Which solvable potential comes closest to a Coulomb potential with core polarization?

In the continuum in three dimensions, H = −½∇² + V(r) in atomic units, with V(r) = −1/r − 0.5/(r² + 1)². With n radial nodes, bound the levels (n = 0, ℓ = 0), (n = 0, ℓ = 1), (n = 1, ℓ = 0) and (n = 0, ℓ = 2) by pointwise comparison with solvable potentials. Errors, in brackets, are relative to the binding energy.

Bounds are rounded outwards (lower ones down, upper ones up). Errors and the gap come from the printed numbers.

Let U be V plus the centrifugal term. If U − W ≥ c everywhere, min–max puts each level above c plus W's level, and U − W ≤ c puts it below. Each c is proved in interval arithmetic, for rounded parameters. Only some of the forms tried are listed. On each side the last is the best, leaving aside any that barely improves on a simpler one. Errors are measured from the middle of the node count's interval.

For n = 0, ℓ = 0, U = −1/r − 0.5/(r² + 1)², and a validated node count gives −0.6221 < E < −0.6220.
- The Coulomb form, W = ½[s(s − 1)/r² − b/r], has the level ½[−b²/(2n + 2s)²]. With s = 1 and b = 2.32: W = −1.16/r and U − W ≥ −0.0042, tightest at r ≈ 0.57 and ∞. Adding ½[−(2.32/2)²] ≈ −0.6728 gives E ≥ −0.677 (8.8%).
- The Eckart form, W = ½[s(s − 1)α²/sinh²(αr) − bα coth(αr)], has the level ½[−b²/(2n + 2s)² − α²(n + s)²] if b > 2α(n + s)². With α = 0.17, s = 1 and b = 2.44: W = −0.2074 coth(0.17r) and U − W ≥ 0.0971, tightest at r ≈ 0.72 and 4.3. Adding ½[−(2.44/2)² − 0.17²] ≈ −0.7587 gives E ≥ −0.662 (6.4%).
- From below, the search found no gain from moving s away from 1 in the Coulomb form.
- Coulomb, with s = 1 and b = 2: W = −1/r and U − W ≤ 0, tightest at r = ∞. Adding ½[−(2/2)²] ≈ −0.5000 gives E ≤ −0.500 (20%).
- Kratzer, with s = 1.05 and b = 2.48: W = 0.02625/r² − 1.24/r and U − W ≤ 0.1011, tightest at r ≈ 1.4. Adding ½[−(2.48/2.1)²] ≈ −0.6973 gives E ≤ −0.596 (4.2%).
The gap is 11%. This is how far the two best curves lie from U:
r | 0.25 | 0.58 | 1.2 | 2 | 3.3
probability inside r | 2% | 15% | 53% | 84% | 98%
Eckart, below | 0.3429 | 0.0091 | 0.0163 | 0.0162 | 0.0040
Kratzer, above | 0.0040 | 0.0453 | 0.0033 | 0.0077 | 0.0343

For n = 0, ℓ = 1, U = −1/r − 0.5/(r² + 1)² + 1/r², and a validated node count gives −0.13056 < E < −0.13055.
- Kratzer, with s = 1.87 and b = 1.88: W = 0.81345/r² − 0.94/r and U − W ≥ −0.00528, tightest at r ≈ 5.1. Adding ½[−(1.88/3.74)²] ≈ −0.12634 gives E ≥ −0.1317 (0.88%).
- Coulomb, with s = 2 and b = 2: W = 1/r² − 1/r and U − W ≤ 0, tightest at r = ∞. Adding ½[−(2/4)²] ≈ −0.12500 gives E ≤ −0.1250 (4.3%).
- Kratzer, with s = 2.01 and b = 2.07: W = 1.01505/r² − 1.035/r and U − W ≤ 0.00609, tightest at r ≈ 3.9. Adding ½[−(2.07/4.02)²] ≈ −0.13257 gives E ≤ −0.1264 (3.2%).

For n = 1, ℓ = 0, U = −1/r − 0.5/(r² + 1)², and a validated node count gives −0.13625 < E < −0.13624.
- Coulomb, with s = 1 and b = 2.33: W = −1.165/r and U − W ≥ 0, tightest at r = ∞. Adding ½[−(2.33/4)²] ≈ −0.1697 gives E ≥ −0.170 (25%).
- Kratzer, with s = 0.92 and b = 2.21: W = −0.0368/r² − 1.105/r and U − W ≥ −0.0002, tightest at r ≈ 0.71 and ∞. Adding ½[−(2.21/3.84)²] ≈ −0.1656 gives E ≥ −0.166 (22%).
- Eckart, with α = 0.13, s = 1 and b = 2.42: W = −0.1573 coth(0.13r) and U − W ≥ 0.07389, tightest at r ≈ 5.7. Adding ½[−(2.42/4)² − 0.26²] ≈ −0.21681 gives E ≥ −0.1430 (5.0%).
- Coulomb, with s = 1 and b = 2: W = −1/r and U − W ≤ 0, tightest at r = ∞. Adding ½[−(2/4)²] ≈ −0.1250 gives E ≤ −0.125 (8.3%).
- Kratzer, with s = 1.01 and b = 2.06: W = 0.00505/r² − 1.03/r and U − W ≤ 0.0055, tightest at r ≈ 3.9. Adding ½[−(2.06/4.02)²] ≈ −0.1313 gives E ≤ −0.125 (8.3%).

For n = 0, ℓ = 2, U = −1/r − 0.5/(r² + 1)² + 3/r², and a validated node count gives −0.055784 < E < −0.055783.
- Kratzer, with s = 2.93 and b = 1.93: W = 2.82745/r² − 0.965/r and U − W ≥ −0.001834, tightest at r ≈ 9.2. Adding ½[−(1.93/5.86)²] ≈ −0.0542362 gives E ≥ −0.05608 (0.53%).
- The oscillator form, W = ½[s(s − 1)/r² + b²r²], has the level ½[b(4n + 2s + 1)]. With s = 3 and b = 0.0231: W = 3/r² + 0.000266805r² and U − W ≤ −0.12168, tightest at r ≈ 12. Adding ½[0.0231·7] ≈ 0.08085 gives E ≤ −0.0408 (27%).
- Coulomb, with s = 3 and b = 2: W = 3/r² − 1/r and U − W ≤ 0, tightest at r = ∞. Adding ½[−(2/6)²] ≈ −0.055556 gives E ≤ −0.05555 (0.42%).

By these comparisons, the step from (n = 1, ℓ = 0) up to (n = 0, ℓ = 1) is between −0.007 and 0.017, which leaves their order open.